Local-energy lower bounds in the M = 0⁺ sector of charges −3, −1, +6 with masses 1, 1, 3 in a plane

Particles 1, 2 and 3 have charges −3, −1, +6 and masses 1, 1, 3, and move in a continuous plane, with 1/r potentials. With ħ = 1,
H = p₁²/2 + p₂²/2 + p₃²/6 − 18/r₁ − 6/r₂ + 3/r₁₂,
where r₁ and r₂ are measured from particle 3 and p₃ = −p₁ − p₂.
The M = 0⁺ sector has angular momentum 0 and even parity under reflection. Its continuum starts at E∞ = −486, the 1s energy of the pair (1, 3), whose reduced mass is 0.75. Bound the bottom E₁ of its spectrum from below without knowing any higher level, with gaps relative to the binding energy B = E∞ − E₁.

Bounds and the final range are rounded outwards (lower ends down, upper ends up). Gaps come from the printed numbers.

Barta's inequality. Take φ = exp(−S), which needn't be normalizable. Writing ψ = φf gives ⟨H⟩ = ∫ |φ|² Σᵢ|∇ᵢf|²/(2mᵢ) + ⟨Hφ/φ⟩, so E₁ is at least the infimum of the local energy Hφ/φ = V + Σᵢ(ΔᵢS − |∇ᵢS|²)/(2mᵢ). The poles of the potential V cancel if S's slope in each distance is exactly that pair's reduced mass times its attraction, divided by ½ (in a plane), here 0.75 × 18/0.5, 0.75 × 6/0.5 and −0.5 × 3/0.5. That gives S₀ = 27r₁ + 9r₂ − 3r₁₂ and, with θᵢ the angle at particle i,
Hφ/φ = −549 + 81 cos θ₁ + 27 cos θ₂ − 81 cos θ₃.
This is least on a straight line, since a stationary triangle would need all three cosines' coefficients to share a strict sign. With particle 1, 2 or 3 in the middle it is −684, −576 or −360, so E₁ ≥ −684. Dropping the repulsion and p₃² gives −720, which is worse. From above, 140 Hylleraas terms give E₁ ≤ −502.52, which sets the scale B ≈ 16.52.

Cubic corrections. Take S = S₀ + P/(ℓ² + r₁² + r₂²) with ℓ = 0.05, where the cubic P leaves those slopes unchanged wherever two particles meet. Hφ/φ is concave in P, so the best P solves a convex problem. Its terms were dropped one at a time, always the one least missed on a sample of triangles. The table admits them in the reverse order, and gives the best bound so far:
term added | E₁ ≥ | gap/B
r₁₂² | −684 | 11
r₂(r₁² − r₁₂²) | −638 | 8.2
r₁³ | −584.9 | 5.0
[r₁r₂(r₁ + r₂ − r₁₂) + r₁₂(r₁² + r₂²)/2] | −576 | 4.4
r₁(r₂² − r₁₂²) | −571.5 | 4.2
r₁₂³ | −565.5 | 3.8
r₂³ | −559.2 | 3.4
r₁² | −553.2 | 3.1
r₂² | −550.5 | 2.9
r₁₂(r₁² − r₂²) | −549.8 | 2.9
With all the terms, ℓ = 0.02 gives −560.4, ℓ = 0.1 gives −552.2 and ℓ = 0.3 gives −582.7.

Certificates. Clearing denominators turns Hφ/φ − E into a polynomial of degree 11, and its Bernstein coefficients are checked to be nonnegative on boxes of size and shape that cover all triangles, however large. With P's coefficients rounded, which can cost a little,
P = 0.15r₁₂² − 2.3r₂(r₁² − r₁₂²) proves E₁ ≥ −642;
P = 0.11r₁₂² − 2.2r₁³ − 1.6r₂(r₁² − r₁₂²) proves E₁ ≥ −586.8;
P = 0.128r₁² + 0.0589r₂² + 0.0577r₁₂² − 4.83r₁³ − 1.25r₂³ − 1.08r₁₂³ − 2.27r₁(r₂² − r₁₂²) − 3.08r₂(r₁² − r₁₂²) + 3.2[r₁r₂(r₁ + r₂ − r₁₂) + r₁₂(r₁² + r₂²)/2] proves E₁ ≥ −550.7. On a few triangles, the local energy of S₀ compares as follows with that for the last P, whose three parts use the unrounded slopes:
r₁, r₂, r₁₂ | Hφ/φ for S₀ | S's three slopes | V | terms linear in S | quadratic term | Hφ/φ
0.02, 0.04, 0.02 | −684 | 26.8, 9.01, −1.13 | −900 | 1013 | −636 | −523
0.02, 0.1, 0.08 | −684 | 26.7, 7.48, 1.29 | −922.5 | 950.3 | −554.6 | −526.8
0.04, 0.02, 0.02 | −576 | 24.7, 9.52, −1.28 | −600 | 677 | −527 | −450
0.04, 0.06, 0.08 | −449 | 24.9, 8.73, 1.32 | −513 | 454 | −479 | −538
0.04, 0.2, 0.2 | −523 | 26.3, 6.67, 1.92 | −465 | 455 | −520 | −530
0.06, 0.08, 0.1 | −479 | 23.7, 8.56, 1.50 | −345.0 | 294.6 | −456.4 | −506.8
0.08, 0.1, 0.02 | −684 | 24.3, 9.31, −1.88 | −135 | 190 | −559 | −504
0.1, 0.04, 0.08 | −535 | 21.7, 10.2, 0.567 | −293 | 335 | −439 | −397

What holds the cubic bound down at ℓ = 0.05. The dual optimum (uncertified) is a distribution over the triangles where Hφ/φ is least. Each row merges nearby triangles and shows the heaviest:
weight | r₁, r₂, r₁₂
45% | 0.035, 0.077, 0.100
17% | infinitely large, as ≈ 0 : 1.00 : 1.00 (flat)
16% | infinitely large, as 1.00 : 1.00 : ≈ 0 (flat)
14% | 0.0221, 0.0221, ≈ 0 (flat)
5% | ≈ 0, 0.0698, 0.0698 (flat)
3% | 0.0431, ≈ 0, 0.0431 (flat)
< 1% | all others

Higher degrees. Take S = S₀ + P/(ℓ² + r₁² + r₂²)ⁿ, with P of degree 2n + 1 and ℓ from a coarse scan:
n | coefficients | ℓ | E₁ ≥ | gap/B | seconds
1 | 10 | 0.05 | −549.8 | 2.9 | 1
2 | 40 | 0.05 | −508.8 | 0.38 | 7
3 | 98 | 0.05 | −503.85 | 0.081 | 40
So −503.85 ≤ E₁ ≤ −502.52. The binding energy lies between 16.52 and 17.85.